Bound states of a network with two attractive vertices and three leads

The wires are AD, DF of length 1; AB, AC, BF, CD, DE of length 2. Half-infinite leads start at A, D and F. A continuous ψ has the energy ∫ψ′² + Σαψ(vertex)², with α = −3 at B and E; α = 0 at A and D; α = 2 at C and F. Count the levels λ = −κ² below the continuum, and bound them.

Bounds on λ and κ are rounded outwards (lower ones down, upper ones up), and for the supersolution κ coth κℓ is rounded down and κ/sinh κℓ up. Percentages come from the printed bounds, and are rounded up.

For given vertex values, named after the vertices, the least energy is approached with ψ linear on the wires and nearly constant on the leads:

2A² − 2B² + 3C² + 3D² − 5E²/2 + 7F²/2 − AB − AC − 2AD − BF − CD − DE − 2DF
= −(5/2)(E + D/5)² − 2(B + A/4 + F/4)² + 3(C − A/6 − D/6)² + (49/24)(A − 26D/49 + 3F/49)² + (2393/980)(D − 915F/2393)² + (7802/2393)F².

With two negative squares, there are exactly two negative levels.

Cutting every wire at its midpoint lowers all levels, and forcing ψ = 0 at a vertex's neighbours raises the lowest. Either way, each attractive vertex is left at the centre of a star, whose κ solves one equation.

vertex | cut star | pinned star
B | κ[2 tanh(κ)] = 3, κ ≤ 1.622 | κ[2 coth(2κ)] = 3, κ ≥ 1.49
E | κ[tanh(κ)] = 3, κ ≤ 3.015 | κ[coth(2κ)] = 3, κ ≥ 2.99

So −9.10 ≤ λ₁ ≤ −8.94.

For given vertex values, the least energy plus κ²∫ψ² is a quadratic form. Its matrix Q has the diagonal α + κ×(leads) + Σκ coth κℓ and the off-diagonals −κ/sinh κℓ. At κ = 3.01, (κ coth κℓ, κ/sinh κℓ) is (3.024, 0.298) for ℓ = 1; (3.010, 0.015) for ℓ = 2. Rounded down and applied to (1, 1, 1, 1, 20, 1), Q gives

A: 12.054×1 − 0.015×(1 + 1) − 0.298×1 = 11.726
B: 3.020×1 − 0.015×(1 + 1) = 2.99
C: 8.020×1 − 0.015×(1 + 1) = 7.99
D: 15.078×1 − 0.298×(1 + 1) − 0.015×(1 + 20) = 14.167
E: 0.010×20 − 0.015×1 = 0.185
F: 11.044×1 − 0.015×1 − 0.298×1 = 10.731

Such a positive vector with no negative row (a supersolution) makes Q positive semidefinite, so λ₁ ≥ −9.0601. In general Q has one negative pivot for each level below −κ². Take the pivots from A to F.

At κ = 3 they are 12.0, 3.00, 8.00, 15.0, 2.2×10⁻⁵, 11.0, and at 2.999 the negative one is E's −0.00098, so −9.0000 ≤ λ₁ ≤ −8.9940.
At κ = 1.497 they are 6.16, 0.0054, 5.00, 7.67, −1.50, 2.28, and at 1.496 the negative ones are E's −1.5 and F's −0.24, so −2.2411 ≤ λ₂ ≤ −2.2380.

Against those upper bounds, κ² of the deepest cut stars overstates the binding energies by at most 1.1% and 18%, and the supersolution, with κ set just above the numerical ground state's, overstates the first by at most 0.74%.